Ground-state bootstrap of three coupled Kerr oscillators with one-photon driving

Bosonic modes a, b and c have, with no cut-off on the number of quanta,
  H = a†²a² − 2a†a + 2b†²b² + b†b + 2c†²c² + 2c†c + 3(c† + c) − 0.5(a†b + b†a) − 0.5(a†b†c + c†ab).
Bound its lowest eigenvalue E₀ on both sides.

Bounds, including derived ones, are rounded outwards (lower ones down, upper ones up). Widths and growth factors come from the printed numbers.

Means are taken in a ground state, averaged over (a, b) → (−a, −b) and complex conjugation, so they are real. The equations of motion are
  [a, H] = 2a†a² − 0.5b†c − 2a − 0.5b
  [b, H] = 4b†b² − 0.5a†c − 0.5a + b
  [c, H] = 4c†c² − 0.5ab + 2c + 3
Stationarity, ⟨[O, H]⟩ = 0, gives
  O = c: 4⟨c†c²⟩ − 0.5⟨ab⟩ + 2⟨c⟩ + 3 = 0
  O = a²: 4⟨a†a³⟩ − ⟨b†ac⟩ − 2⟨a²⟩ − ⟨ab⟩ = 0
  O = a†b: −2⟨a†b†a²⟩ + 4⟨b†²ab⟩ − 0.5⟨c†a²⟩ + 0.5⟨c†b²⟩ − 0.5⟨a†a⟩ + 3⟨b†a⟩ + 0.5⟨b†b⟩ = 0
  O = ab: 2⟨a†a²b⟩ + 4⟨b†ab²⟩ − 0.5⟨a†ac⟩ − 0.5⟨b†bc⟩ − 0.5⟨a²⟩ − ⟨ab⟩ − 0.5⟨b²⟩ − 0.5⟨c⟩ = 0
  O = b²: 8⟨b†b³⟩ − ⟨b†c†a⟩ − ⟨ab⟩ + 6⟨b²⟩ = 0
No operator lowers the ground energy, so ⟨O†[H, O]⟩ ≥ 0:
  O = a: −2⟨a†²a²⟩ + 0.5⟨c†ab⟩ + 2⟨a†a⟩ + 0.5⟨b†a⟩ ≥ 0
  O = a†: 2⟨a†²a²⟩ − 0.5⟨c†ab⟩ + 2⟨a†a⟩ − 0.5⟨b†a⟩ − 2 ≥ 0
  O = b: −4⟨b†²b²⟩ + 0.5⟨c†ab⟩ + 0.5⟨b†a⟩ − ⟨b†b⟩ ≥ 0
  O = b†: 4⟨b†²b²⟩ − 0.5⟨c†ab⟩ − 0.5⟨b†a⟩ + 9⟨b†b⟩ + 1 ≥ 0
  O = a†a: 0.5⟨c†ab⟩ + 0.5⟨b†a⟩ ≥ 0
  O = a†b: 2⟨a†²b†a²b⟩ − 4⟨a†b†²ab²⟩ + 0.5⟨a†c†a²b⟩ − 0.5⟨b†c†ab²⟩ + 0.5⟨a†b†a²⟩ + ⟨a†b†ab⟩ − 0.5⟨b†²ab⟩ − 4⟨b†²b²⟩ + ⟨c†ab⟩ + 0.5⟨b†a⟩ − 3⟨b†b⟩ ≥ 0

By themselves, squares O†O with O above degree 2 add nothing, since their leading terms can't cancel. They count in the rows that impose both ⟨O†O⟩ ≥ 0 and ⟨O†[H, O]⟩ ≥ 0. The table has the least and greatest ⟨H⟩ that the constraints allow, for all O up to a degree, from exactly checked semidefinite duals. The width between them is relative to 1.23, the best upper bound's gain over the best coherent state, whose energy is about −4.287.

constraints | free moments | lower | upper | width | seconds
squares only | 59 | −5.65 | none | — | 0.09
both, degree 2 | 111 | −5.65 | −3.58 | 1.7 | 0.4
both, degree 3 | 412 | −5.569 | −5.36 | 0.17 | 38

A trial state with 18 oscillator states a mode gives E₀ ≤ −5.512. With constraints left out at degree 3, each bound's distance from the opposite end of the best interval, [−5.569, −5.512], grows by the factor in brackets:

restriction | lower | upper
O above degree 2 only annihilates | −5.62 (×1.9) | −3.78 (×8.6)
O above degree 2 has at most one creation operator | −5.591 (×1.4) | −4.59 (×4.7)
no O above degree 2 mixes modes | −5.63 (×2.1) | −5.02 (×2.6)
⟨O†[H, O]⟩ ≥ 0 only to degree 2, stationarity kept | −5.583 (×1.2) | −4.68 (×4.3)
⟨O†O⟩ only to degree 2 | −5.63 (×2.1) | −5.29 (×1.3)

With ⟨H⟩ at most the trial state's energy, the constraints bound other means, beside uncertified values.

mean of | certified at degree 3 | an optimum with squares only
a†a | [1.42, 1.83] | 1.64
b†b | [0.22, 0.35] | 0.32
c†c | [0.679, 0.703] | 0.71
a†²a² | [0.87, 1.76] | 1.29
a†² + a² | [−1.11, −0.60] | −1.10
a†b + b†a | [0.75, 1.36] | 1.13
a†b† + ab | [−1.32, −0.85] | −1.18
a†b†ab | [0.34, 0.55] | 0.51

The best coherent state, rounded to a = 1.1i, b = 0.5i and c = −0.8, gives E₀ ≤ −4.271. On the Fock states |1, 1, 0⟩, |1, 1, 1⟩, |2, 0, 0⟩, |2, 0, 1⟩, |2, 0, 2⟩,
  H = [−1, 3, −0.5√2, 0, 0; 3, 1, 0, −0.5√2, 0; −0.5√2, 0, −2, 3, 0; 0, −0.5√2, 3, 0, 3√2; 0, 0, 0, 3√2, 6],
and the vector (0.4, −0.3, 1, −0.93, 0.36) gives E₀ ≤ −5.07. The ratio ⟨a†²a²⟩/⟨a†a⟩² is in [0.25, 0.88], so the number distribution is narrower than Poisson's.